# A lower bound from sets of anticommuting Pauli strings: one C–O σ bond and one lone pair of dihydroxycarbene with its C–O3 bond stretched to 1.75 Å

Dihydroxycarbene (CH₂O₂, SMILES O[C]O, with its heavy atoms numbered from the left), with its C–O3 bond stretched from 1.29 to 1.75 Å. We keep 4 electrons in 3 atom-centred combinations of RHF/6-31G orbitals, and freeze the other 20. They are 1 = sp(C→O3), 2 = sp(O3→C), 3 = p(O3). Only the Coulomb integrals (pp|qq) and the larger exchange integrals (pq|pq) are kept, and the mean field of the others is included in h.

H = Σ h_pq E_pq + ½ Σ (pq|rs) (E_pq E_rs − δ_qr E_ps), where E_pq = a†_p↑ a_q↑ + a†_p↓ a_q↓. It is defined by these rounded integrals, in units of 10 millihartree, with h_pq = h_qp and (pq|rs) = (qp|rs) = (rs|pq). Any others are zero.
h11 = −149, h22 = −269, h33 = −238, h12 = −27
(11|11) = 66, (11|22) = 41, (11|33) = 34, (22|22) = 90, (22|33) = 71, (33|33) = 73
(23|23) = 6

Proved bounds are rounded outwards, and the gaps between them come from the printed numbers. Means, estimates and other approximate numbers below are rounded one at a time, so a list of them can miss its exact total in the last digit, and one that shows as zero may just be small. The bounds and gains that are used to compare choices come from unrounded coefficients, so a proof with rounded ones can differ from them. Choices that are combined are tuned again together, so their gains do not simply add.

The aim is to bound the lowest energy E with two up and two down electrons from below, mainly by using which terms of H anticommute.

## Pauli strings

Give each spin orbital a qubit, and write a string as its 3 up qubits, a dot and its 3 down qubits. The Jordan–Wigner mapping turns an occupation into (1 − Z)/2, and a hop a†_p a_q + a†_q a_p into (XZ…ZX + YZ…ZY)/2, running from p to q. With fixed numbers of up and down electrons, exchanging X and Y in a half that has an even number of each, as all of ours do, leaves a string's mean unchanged, and so does exchanging the two halves, in a ground state that is even or odd under reversing all spins. So we may add up the coefficients of such equivalent strings, and later use whichever of them is convenient. Then E is the mean, in that ground state, of
−455.75 + 41 ZII·III + 115 IZI·III + 99.5 IIZ·III + 20.5 ZZI·III + 17 ZIZ·III + 16.5 ZII·ZII + 20.5 ZII·IZI + 17 ZII·IIZ + 32.5 IZZ·III + 22.5 IZI·IZI + 35.5 IZI·IIZ + 18.25 IIZ·IIZ − 54 XXI·III + 6 IXX·IXX

Each string P has P² = 1, so 1 ± P = (1 ± P)²/2 is a square. Bounding every string by itself gives E ≥ −455.75 − 515.75 = −971.5.

## A trial state

H is small enough to diagonalize numerically, so we use the ground state and its energy to choose a short trial state, allowing up to nine configurations and 36 determinants in all. For an upper bound, mix these configurations, where |↑↓2⟩ means a†_1↑ a†_2↓ a†_3↑ a†_3↓ acting on the vacuum, and so on:
φ1 = |↑↓2⟩ − |↓↑2⟩
φ2 = |022⟩
φ3 = |202⟩
The determinant |↑↓2⟩ has the energy −149 − 269 − 2·238 + 73 + 41 + 2·34 + 2·71 − 6 = −576. By the Slater–Condon rules, the lower triangle of ⟨φi|H + 576|φj⟩ is
φ1: 0
φ2: −54, −3
φ3: −54, 0, 77
Take ψ = 16 φ1 + 20 φ2 + 7 φ3. Then ⟨ψ|H + 576|ψ⟩ = −44083 and ⟨ψ|ψ⟩ = 961, so E ≤ −576 − 44083/961 ≤ −621.87.

## Using the numbers of electrons

A term c P wastes |c| + c ⟨P⟩, which we work out, like the later slacks and sums of squares, from unrounded means. In ψ, the strings with only Z waste about 338.2, and the others waste 11.5. But the numbers of electrons are fixed, so
M↑ = 1 + ZII·III + IZI·III + IIZ·III
is zero. So we can add ½ (M B + B M) for any B, which is the product M B without the pairs of strings that anticommute. Each string in B adds its coefficient to all its products with a single Z, so it can reduce several of them at once. We can also subtract a product (1 ± P)(1 ± P′) of commuting strings, which is a square, and wastes little if one factor nearly vanishes in ψ. We let B have a constant, each single Z and each hop with a nonzero (pq|rr), and allow every product in which P and P′ are single Z, or are ZZ that share a Z. We expect good multiples to cancel the strings whose signs are wrong for ψ, and to leave large ones with the right sign, as the next step will need those. To find the multiples, we don't use ψ, but look ahead, and tune them for a high bound together with sets of anticommuting strings of any size, with a small penalty on the products. We keep those multiples throughout, though others may suit single strings or pairs better. With multiples that were tuned numerically, together with anticommuting sets, adding
M↑ (−59.5 − 0.5 ZII·III − 18.5 IZI·III − 14.25 IIZ·III − 0.75 III·ZII − 19.75 III·IZI − 16.25 III·IIZ)
and subtracting
10(1 − ZII·III)(1 − III·ZII) + 2.5(1 + IZI·III)(1 + III·IZI) + 2(1 + IIZ·III)(1 + III·IIZ) + 0.25(1 − IZZ·III)(1 + IZI·IZI)
leaves the constant −563.25 and these strings.

| string | coefficient | mean in ψ |
| --- | --- | --- |
| ZII·III | 0.25 | 0.37 |
| IZI·III | 12.25 | −0.37 |
| IIZ·III | 5.5 | −1.00 |
| ZZI·III | 1.5 | −1.00 |
| ZIZ·III | 2.25 | −0.37 |
| ZII·ZII | 5.75 | −0.07 |
| IZI·IIZ | −0.25 | 0.37 |
| XXI·III | −54 | 0.90 |
| IXX·IXX | 6 | 0.00 |

The products waste about 2.6. Now the strings with only Z waste about 15.1 and the others 11.5, and bounding each by itself gives E ≥ −563.25 − 87.75 = −651.

## Pairs of anticommuting strings

Two strings anticommute when the number of places at which they have different letters, neither of them I, is odd. If all the strings in A = Σ c P anticommute with each other, their cross terms cancel and A² = Σ c². So for any r ≥ √(Σ c²), r + A ≥ (r + A)²/2r ≥ 0, and the whole set costs r in place of Σ |c|. We take r to be that root, rounded up. A small term x that joins a large term z then adds only about x²/2z. So we expect a string whose mean is small to do best with a partner that is large and already has the right sign. A large string can be divided among several sets, and it is best divided in proportion to the sizes of its partners.

Searching numerically through the ten inequivalent pairs for the best bound, and then dropping any that add little, gives these.

| set | r | slack in ψ |
| --- | --- | --- |
| 12.25 IZI·III − 27.4 XXI·III | 30.02 | 0.91 |
| 2.25 ZIZ·III − 5.1 XXI·III | 5.58 | 0.17 |
| 5.75 ZII·ZII − 12.9 XXI·III | 14.13 | 2.16 |
| −0.25 IZI·IIZ − 0.6 XXI·III | 0.65 | 0.02 |
| 5.5 IIZ·III + 2.4 IXX·IXX | 6.01 | 0.51 |
| −8 XXI·III + 3.6 IYY·IXX | 8.78 | 1.59 |

That leaves, outside any set,
0.25 ZII·III + 1.5 ZZI·III
whose sizes add up to 1.75, with a slack of about 0.34 in ψ.
Hence E ≥ −563.25 − 30.02 − 5.58 − 14.13 − 0.65 − 6.01 − 8.78 − 1.75 = −630.17.

## Larger sets

The same square shows that the means of anticommuting strings obey the uncertainty relation Σ ⟨P⟩² ≤ 1. The bound above, with its best shares, would be reached if each string had the mean −c/r of its set, or ±1 outside any set. A larger set can help only if those means break the relation. Repeat the numerical search, with sets of any size. Its result includes two larger sets. The table has those. The last column is what each would add alone to the pairs' bound (computed, not proved).

| source | strings | means that reach the bound | their sum of squares | the same sum in ψ | gain |
| --- | --- | --- | --- | --- | --- |
| the search | IZI·III, XXI·III, IYY·IXX | −0.41, 0.91, −0.41 | 1.17 | 0.94 | 1.4 |
| the search | ZIZ·III, XXI·III, IYY·IXX | −0.41, 0.91, −0.41 | 1.17 | 0.94 | 0.7 |

In full, that search gives these sets.

| set | r | slack in ψ |
| --- | --- | --- |
| 5.75 ZII·ZII − 14.3 XXI·III | 15.42 | 2.19 |
| −0.25 IZI·IIZ − 0.6 XXI·III | 0.65 | 0.02 |
| 12.25 IZI·III − 33 XXI·III + 5.1 IYY·IXX | 35.57 | 1.43 |
| 2.25 ZIZ·III − 6.1 XXI·III + 0.9 IYY·IXX | 6.57 | 0.26 |

That leaves, outside any set,
0.25 ZII·III + 5.5 IIZ·III + 1.5 ZZI·III
whose sizes add up to 7.25, with a slack of about 0.34 in ψ.
Hence E ≥ −563.25 − 15.42 − 0.65 − 35.57 − 6.57 − 7.25 = −628.71.

## Result

So −628.71 ≤ E ≤ −621.87 is proved for this Hamiltonian. The window is 6.84 wide (about 68 millihartree). Diagonalizing in floating point gives E ≈ −621.89, which isn't part of the proof.

# The same method for the π electrons of borirene with its B–C3 bond stretched to 1.70 Å

Borirene (C₂H₃B, SMILES B1C=C1, with its heavy atoms numbered from the left), with its B–C3 bond stretched from 1.48 to 1.70 Å. Bond lengths in Å: B–C2 1.50; C2–C3 1.35. We keep 2 electrons in 3 localized RHF/def2-SVP orbitals, and freeze the other 18. Filled in the mean field: 1 = π(B–C2–C3). Empty: 2 = p(B), 3 = π*(C2–C3). Only the repulsion integrals that round to at least 20 millihartree in size are kept, and the mean field of the others is included in h.

H = Σ h_pq E_pq + ½ Σ (pq|rs) (E_pq E_rs − δ_qr E_ps), where E_pq = a†_p↑ a_q↑ + a†_p↓ a_q↓. It is defined by these rounded integrals, in units of 5 millihartree, with h_pq = h_qp and (pq|rs) = (qp|rs) = (rs|pq). Any others are zero.
h11 = −167, h22 = −82, h33 = −103, h12 = 9, h23 = −6
(11|11) = 84, (11|22) = 67, (11|33) = 87, (22|22) = 89, (22|33) = 63, (33|33) = 100
(12|12) = 11, (13|13) = 23, (23|23) = 6
(11|12) = −9, (22|12) = 10, (22|13) = 4, (33|12) = −15
(13|23) = −12

The aim is to bound the lowest energy E with one up and one down electron from below, mainly by using which terms of H anticommute.

## Pauli strings

Give each spin orbital a qubit, and write a string as its 3 up qubits, a dot and its 3 down qubits. With fixed numbers of up and down electrons, exchanging X and Y in a half that has an even number of each, as all of ours do, leaves a string's mean unchanged, and so does exchanging the two halves, in a ground state that is even or odd under reversing all spins. So we may add up the coefficients of such equivalent strings, and later use whichever of them is convenient. Then E is the mean, in that ground state, of
−86.75 − 12 ZII·III − 84 IZI·III − 82.5 IIZ·III + 28 ZZI·III + 32 ZIZ·III + 21 ZII·ZII + 33.5 ZII·IZI + 43.5 ZII·IIZ + 28.5 IZZ·III + 22.25 IZI·IZI + 31.5 IZI·IIZ + 25 IIZ·IIZ + XXI·III + 3 XXZ·III + 9 XXI·ZII − 10 XXI·IZI + 15 XXI·IIZ − 4 XIX·III + 8 XZX·III − 4 XZX·IZI − 12 IXX·III + 11 XXI·XXI + 23 XZX·XZX − 24 XZX·IXX + 6 IXX·IXX

Bounding every string by itself gives E ≥ −86.75 − 573.75 = −660.5.

## A trial state

H is small enough to diagonalize numerically, so we use the ground state and its energy to choose a short trial state, allowing up to nine configurations and 36 determinants in all. For an upper bound, mix these configurations, where |200⟩ means a†_1↑ a†_1↓ acting on the vacuum, and so on:
φ1 = |200⟩
φ2 = |002⟩
φ3 = |020⟩
The determinant |200⟩ has the energy −2·167 + 84 = −250. By the Slater–Condon rules, the lower triangle of ⟨φi|H + 250|φj⟩ is
φ1: 0
φ2: 23, 144
φ3: 11, 6, 175
Take ψ = 20 φ1 − 3 φ2 − φ3. Then ⟨ψ|H + 250|ψ⟩ = −1693 and ⟨ψ|ψ⟩ = 410, so E ≤ −250 − 1693/410 ≤ −254.12.

## Using the numbers of electrons

A term c P wastes |c| + c ⟨P⟩, which we work out, like the later slacks and sums of squares, from unrounded means. In ψ, the strings with only Z waste about 284.1, because they can't all take their best signs at once, and the others waste 122.3. But the numbers of electrons are fixed, so
M↑ = −1 + ZII·III + IZI·III + IIZ·III
is zero. So we can add ½ (M B + B M) for any B, which is the product M B without the pairs of strings that anticommute. With multiples that were tuned numerically, together with anticommuting sets, adding
M↑ (4.75 − ZII·III − 15 IZI·III − 13.5 IIZ·III − 11.5 III·ZII − 22 III·IZI − 25 III·IIZ − 3 XXI·III + 4 XZX·III − 9 III·XXI)
and subtracting
2.5(1 + ZII·III)(1 + III·ZII) + 0.25(1 − IZI·III)(1 − III·IZI) + 7(1 + ZIZ·III)(1 + ZII·ZII)
leaves the constant −130.75 and these strings.

| string | coefficient | mean in ψ |
| --- | --- | --- |
| ZII·III | 0.25 | −0.95 |
| IZI·III | −41.75 | 1.00 |
| IIZ·III | −39.25 | 0.96 |
| ZZI·III | 12 | −0.96 |
| ZIZ·III | 10.5 | −1.00 |
| IZI·IIZ | −15.5 | 0.95 |
| XXI·III | 13 | 0.00 |
| XXI·IZI | −19 | 0.00 |
| XXI·IIZ | 6 | 0.00 |
| XZX·III | 4 | 0.00 |
| XZX·IZI | −4 | 0.00 |
| IXX·III | −12 | 0.00 |
| XXI·XXI | 11 | −0.10 |
| XZX·XZX | 23 | −0.29 |
| XZX·IXX | −24 | 0.00 |
| IXX·IXX | 6 | 0.01 |

The products waste about 0.3. Now the strings with only Z waste about 3.3 and the others 114.3, and bounding each by itself gives E ≥ −130.75 − 241.25 = −372.

## Pairs of anticommuting strings

Searching numerically through the 82 inequivalent pairs for the best bound, and then dropping any that add little, gives these.

| set | r | slack in ψ |
| --- | --- | --- |
| −21.95 IZI·III − 19 XXI·IZI | 29.04 | 7.20 |
| −7 IZI·III + 6 XXI·IIZ | 9.22 | 2.25 |
| 4.9 XXI·III + 4 XZX·III | 6.33 | 6.33 |
| 5 XXI·III − 4 XZX·IZI | 6.41 | 6.41 |
| 12 ZZI·III − 12 IXX·III | 16.98 | 5.51 |
| −12.8 IZI·III + 11 XXI·XXI | 16.88 | 3.07 |
| −12.8 IIZ·III + 10.4 XZX·XZX | 16.5 | 1.22 |
| −15.5 IZI·IIZ + 12.6 XZX·XZX | 19.98 | 1.55 |
| 3.1 XXI·III − 2.6 XZX·IXX | 4.05 | 4.05 |
| −26.45 IIZ·III − 21.4 IXX·XZX | 34.03 | 8.74 |
| 10.5 ZIZ·III + 6 IYY·IXX | 12.1 | 1.74 |

That leaves, outside any set,
0.25 ZII·III
whose sizes add up to 0.25, with a slack of about 0.01 in ψ.
Hence E ≥ −130.75 − 29.04 − 9.22 − 6.33 − 6.41 − 16.98 − 16.88 − 16.5 − 19.98 − 4.05 − 34.03 − 12.1 − 0.25 = −302.52.

## Larger sets

Repeat the numerical search, with sets of any size. Its result includes eight larger sets. The table has the three with the largest r, and for comparison four random sets, cut to their three largest strings. The last column is what each would add alone to the pairs' bound (computed, not proved).

| source | strings | means that reach the bound | their sum of squares | the same sum in ψ | gain |
| --- | --- | --- | --- | --- | --- |
| the search | IZI·III, XXI·IZI, IYY·III, XXI·XXI | 0.76, 0.65, 0.71, −0.65 | 1.93 | 1.00 | 8.5 |
| the search | IZI·III, XXI·III, IYY·XZX, IYY·IXX | 0.76, −0.78, 0.63, −0.50 | 1.82 | 0.99 | 3.6 |
| the search | IIZ·III, IXX·III, XZX·XZX, XZX·IXX | 0.78, 0.71, −0.63, 0.63 | 1.90 | 1.00 | 10.1 |
| random | ZIZ·III, XXI·III, IYY·XZX | −0.87, −0.78, 0.63 | 1.75 | 0.99 | 2.5 |
| random | IZI·IIZ, III·IXX, YZY·XZX | 0.78, 0.71, −0.63 | 1.50 | 0.99 | 2.8 |
| random | XXI·III, XZX·XZX, XZX·IXX | −0.78, −0.63, 0.63 | 1.40 | 0.09 | 1.3 |
| random | YYI·XXI, IXX·YZY, IYY·IYY | −0.65, 0.63, −0.50 | 1.07 | 0.01 | 0.0 |

In full, that search gives these sets.

| set | r | slack in ψ |
| --- | --- | --- |
| −7.5 IIZ·III + 4 XZX·III − IXX·III | 8.56 | 1.39 |
| −20.95 IZI·III − 12.7 XXI·IZI − 2.9 IYY·III + 7.3 XXI·XXI | 25.73 | 4.17 |
| 10.5 ZIZ·III − 6.3 XXI·IZI − 1.5 IYY·III + 3.7 XXI·XXI | 12.88 | 2.07 |
| −20.85 IIZ·III − 2.8 IXX·III + 9.7 XZX·XZX − 5.3 XZX·IXX | 23.77 | 1.00 |
| 12 ZZI·III − 1.6 IXX·III + 5.6 XZX·XZX − 3.1 XZX·IXX | 13.7 | 0.59 |
| −15.5 IZI·IIZ + 6 XXI·IIZ − 2.2 IYY·III + 7.7 YZY·XZX − 4.3 YZY·IXX | 18.95 | 1.95 |
| −10.9 IIZ·III − 4 XZX·IZI − 2.8 YZY·IXX − 2.8 IXX·XZX + 2 IYY·IXX | 12.43 | 2.04 |
| −20.8 IZI·III + 13 XXI·III − 5.7 IYY·XZX + 4 IYY·IXX | 25.5 | 4.86 |

That leaves, outside any set,
0.25 ZII·III
whose sizes add up to 0.25, with a slack of about 0.01 in ψ.
Hence E ≥ −130.75 − 8.56 − 25.73 − 12.88 − 23.77 − 13.7 − 18.95 − 12.43 − 25.5 − 0.25 = −272.52.

## Result

So −272.52 ≤ E ≤ −254.12 is proved for this Hamiltonian. The window is 18.40 wide (about 92 millihartree). Diagonalizing in floating point gives E ≈ −254.17, which isn't part of the proof.

# The same method for the π electrons of borirene with its B–C3 bond stretched to 2.30 Å

Borirene (C₂H₃B, SMILES B1C=C1, with its heavy atoms numbered from the left), with its B–C3 bond stretched from 1.48 to 2.30 Å. Bond lengths in Å: B–C2 1.45; C2–C3 1.42. We keep 2 electrons in 3 localized RHF/def2-SVP orbitals, and freeze the other 18. Filled in the mean field: 1 = π(B–C2–C3). Empty: 2 = π*(B–C2), 3 = π*(C2–C3). Only the repulsion integrals that round to at least 20 millihartree in size are kept, and the mean field of the others is included in h.

H = Σ h_pq E_pq + ½ Σ (pq|rs) (E_pq E_rs − δ_qr E_ps), where E_pq = a†_p↑ a_q↑ + a†_p↓ a_q↓. It is defined by these rounded integrals, in units of 5 millihartree, with h_pq = h_qp and (pq|rs) = (qp|rs) = (rs|pq). Any others are zero.
h11 = −157, h22 = −92, h33 = −84, h12 = 11, h13 = −8, h23 = −7
(11|11) = 81, (11|22) = 74, (11|33) = 72, (22|22) = 88, (22|33) = 55, (33|33) = 108
(12|12) = 17, (13|13) = 15, (23|23) = 5
(11|12) = −11, (11|13) = 8, (11|23) = −6, (22|12) = 4, (22|13) = 12, (33|12) = −13, (33|13) = −16
(12|23) = 7, (13|23) = −5

The aim is to bound the lowest energy E with one up and one down electron from below, mainly by using which terms of H anticommute.

## Pauli strings

Give each spin orbital a qubit, and write a string as its 3 up qubits, a dot and its 3 down qubits. With fixed numbers of up and down electrons, exchanging X and Y in a half that has an even number of each, as all of ours do, leaves a string's mean unchanged, and so does exchanging the two halves, in a ground state that is even or odd under reversing all spins. So we may add up the coefficients of such equivalent strings, and later use whichever of them is convenient. Then E is the mean, in that ground state, of
−81.25 − 13.5 ZII·III − 70 IZI·III − 87 IIZ·III + 28.5 ZZI·III + 28.5 ZIZ·III + 20.25 ZII·ZII + 37 ZII·IZI + 36 ZII·IIZ + 25 IZZ·III + 22 IZI·IZI + 27.5 IZI·IIZ + 27 IIZ·IIZ − 6 XXI·III + 8 XXZ·III + 11 XXI·ZII − 4 XXI·IZI + 13 XXI·IIZ − 5 XIX·III − 7 XZX·III − 8 XZX·ZII − 12 XZX·IZI + 16 XZX·IIZ − 26 IXX·III + 6 ZXX·III + 6 IXX·ZII + 17 XXI·XXI + 14 XXI·IXX + 15 XZX·XZX − 10 XZX·IXX + 5 IXX·IXX

Bounding every string by itself gives E ≥ −81.25 − 611.25 = −692.5.

## A trial state

H is small enough to diagonalize numerically, so we use the ground state and its energy to choose a short trial state, allowing up to nine configurations and 36 determinants in all. For an upper bound, mix these configurations, where |200⟩ means a†_1↑ a†_1↓ acting on the vacuum, and so on:
φ1 = |200⟩
φ2 = |020⟩
φ3 = |002⟩
The determinant |200⟩ has the energy −2·157 + 81 = −233. By the Slater–Condon rules, the lower triangle of ⟨φi|H + 233|φj⟩ is
φ1: 0
φ2: 17, 137
φ3: 15, 5, 173
Take ψ = 50 φ1 − 6 φ2 − 4 φ3. Then ⟨ψ|H + 233|ψ⟩ = −8260 and ⟨ψ|ψ⟩ = 2552, so E ≤ −233 − 8260/2552 ≤ −236.23.

## Using the numbers of electrons

A term c P wastes |c| + c ⟨P⟩, which we work out, like the later slacks and sums of squares, from unrounded means. In ψ, the strings with only Z waste about 273.5, because they can't all take their best signs at once, and the others waste 182.7. But the numbers of electrons are fixed, so
M↑ = −1 + ZII·III + IZI·III + IIZ·III
is zero. So we can add ½ (M B + B M) for any B, which is the product M B without the pairs of strings that anticommute. With multiples that were tuned numerically, together with anticommuting sets, adding
M↑ (−9 ZII·III − 14.25 IZI·III − 10.75 IIZ·III − 15 III·ZII − 22 III·IZI − 21 III·IIZ − 0.25 XXI·III − 5 XZX·III − 6 IXX·III − 11 III·XXI + 2.25 III·XZX)
and subtracting
5.25(1 + ZII·III)(1 + III·ZII) + 6(1 − IIZ·III)(1 − III·IIZ)
leaves the constant −126.5 and these strings.

| string | coefficient | mean in ψ |
| --- | --- | --- |
| IZI·III | −33.75 | 0.97 |
| IIZ·III | −43.25 | 0.99 |
| ZZI·III | 5.25 | −0.99 |
| ZIZ·III | 8.75 | −0.97 |
| IZI·IIZ | −15.5 | 0.96 |
| XXI·III | 5.25 | 0.00 |
| XXZ·III | 7.75 | 0.00 |
| XXI·IZI | −15 | 0.00 |
| XXI·IIZ | 2 | 0.00 |
| XIX·III | −10 | 0.00 |
| XZX·III | −4.25 | 0.00 |
| XZX·ZII | −5.75 | 0.00 |
| XZX·IZI | −9.75 | 0.00 |
| XZX·IIZ | 18.25 | 0.00 |
| IXX·III | −20 | 0.00 |
| IXX·ZII | 6 | 0.00 |
| XXI·XXI | 17 | −0.24 |
| XXI·IXX | 14 | 0.00 |
| XZX·XZX | 15 | −0.16 |
| XZX·IXX | −10 | 0.00 |
| IXX·IXX | 5 | 0.02 |

The products waste about 0.6. Now the strings with only Z waste about 2.4 and the others 158.7, and bounding each by itself gives E ≥ −126.5 − 271.5 = −398.

## Pairs of anticommuting strings

Searching numerically through the 163 inequivalent pairs for the best bound, and then dropping any that add little, gives these.

| set | r | slack in ψ |
| --- | --- | --- |
| −11.5 IZI·III − 10.3 XXI·IZI | 15.44 | 4.26 |
| −10 IIZ·III − 10 XIX·III | 14.15 | 4.28 |
| −9.8 IIZ·III − 9.75 XZX·IZI | 13.83 | 4.15 |
| −14.15 IIZ·III + 14.05 XZX·IIZ | 19.95 | 5.98 |
| −22.25 IZI·III − 20 IYY·III | 29.92 | 8.30 |
| 7.75 XXZ·III + 6 IXX·ZII | 9.81 | 9.81 |
| 5.25 XXI·III − 4.7 IZI·XXI | 7.05 | 7.05 |
| −4.25 XZX·III + 4.2 IIZ·XZX | 5.98 | 5.98 |
| −6.8 IZI·IIZ + 6.7 XXI·YYI | 9.55 | 1.45 |
| 5.3 XXI·XXI + 5.3 XXI·IYY | 7.5 | 6.25 |
| −9.3 IIZ·III + 9.3 XZX·XZX | 13.16 | 2.52 |
| −5.75 XZX·ZII + 5.7 XZX·XZX | 8.1 | 7.21 |
| −8.7 IZI·IIZ + 8.7 IYY·XXI | 12.31 | 3.96 |
| 5.25 ZZI·III − 3.7 IYY·XZX | 6.43 | 1.25 |
| 8.75 ZIZ·III − 6.3 IYY·XZX | 10.79 | 2.29 |
| 5 XXI·XXI + 5 IXX·IYY | 7.08 | 6.00 |

That leaves, outside any set,
2 XXI·IIZ
whose sizes add up to 2, with a slack of about 2.00 in ψ.
Hence E ≥ −126.5 − 15.44 − 14.15 − 13.83 − 19.95 − 29.92 − 9.81 − 7.05 − 5.98 − 9.55 − 7.5 − 13.16 − 8.1 − 12.31 − 6.43 − 10.79 − 7.08 − 2 = −319.55.

## Larger sets

Repeat the numerical search, with sets of any size. Its result includes nine larger sets. The table has the three with the largest r, and for comparison four random sets, cut to their three largest strings. The last column is what each would add alone to the pairs' bound (computed, not proved).

| source | strings | means that reach the bound | their sum of squares | the same sum in ψ | gain |
| --- | --- | --- | --- | --- | --- |
| the search | IIZ·III, XZX·IIZ, IXX·ZII, YZY·XZX, XZX·IXX, IXX·XXI, IYY·XZX | 0.71, −0.71, −0.61, −0.71, 0.58, −0.71, 0.58 | 3.05 | 1.00 | 16.1 |
| the search | IIZ·III, XIX·III, IYY·III | 0.71, 0.71, 0.67 | 1.45 | 0.98 | 3.1 |
| the search | IZI·III, XXZ·III, IXX·III | 0.74, −0.79, 0.67 | 1.63 | 0.94 | 3.0 |
| random | IZI·III, IYY·XXI, IYY·XZX | 0.74, −0.71, 0.58 | 1.39 | 0.94 | 1.4 |
| random | IIZ·III, IXX·XXI, IXX·IYY | 0.71, −0.71, −0.71 | 1.50 | 0.98 | 2.4 |
| random | ZIZ·III, IXX·XXI, IXX·XZX | −0.81, −0.71, 0.58 | 1.50 | 0.94 | 3.2 |
| random | XZX·IIZ, YYI·IXX, IXX·XXI | −0.71, −0.71, −0.71 | 1.50 | 0.00 | 2.5 |

In full, that search gives these sets.

| set | r | slack in ψ |
| --- | --- | --- |
| −13.95 IZI·III + 7.75 XXZ·III − 4.1 IXX·III | 16.48 | 2.92 |
| 5.25 ZZI·III − 4.25 XZX·III − 1.7 IXX·III | 6.97 | 1.79 |
| −9.4 IZI·III + 5.25 XXI·III − 2.8 IYY·III | 11.13 | 2.00 |
| −13.6 IIZ·III − 10 XIX·III − 4.3 IYY·III | 17.42 | 3.99 |
| −10.4 IZI·III − 3.7 XXI·IZI − 3.1 IYY·III + 4.2 XXI·XXI + 1.7 XXI·IYY | 12.33 | 1.24 |
| −6.1 IZI·IIZ − 3.1 XXI·IZI + 1.3 IYY·ZII − 5.75 ZII·XZX + 3.5 YYI·YYI + 3.2 XZX·YZY − 1.2 YZY·IYY + 1.5 IXX·XXI | 10.39 | 3.21 |
| −9.4 IZI·IIZ − 4.7 XXI·IZI − 9.75 IZI·XZX − 4 III·IXX + 5.4 YYI·YYI + 2.2 IXX·YYI | 15.99 | 5.70 |
| −29.65 IIZ·III + 18.25 XZX·IIZ + 4.7 IXX·ZII + 11.8 YZY·XZX − 4.4 XZX·IXX + 5.4 IXX·XXI − 4.4 IYY·XZX | 37.97 | 6.84 |
| 8.75 ZIZ·III − 3.5 XXI·IZI + 3.9 YYI·XXI + 1.6 YYI·IYY + 1.6 IXX·YYI + 5 IXX·IXX | 11.59 | 2.26 |

That leaves, outside any set,
2 XXI·IIZ
whose sizes add up to 2, with a slack of about 2.00 in ψ.
Hence E ≥ −126.5 − 16.48 − 6.97 − 11.13 − 17.42 − 12.33 − 10.39 − 15.99 − 37.97 − 11.59 − 2 = −268.77.

## Result

So −268.77 ≤ E ≤ −236.23 is proved for this Hamiltonian. The window is 32.54 wide (about 163 millihartree). Diagonalizing in floating point gives E ≈ −236.35, which isn't part of the proof.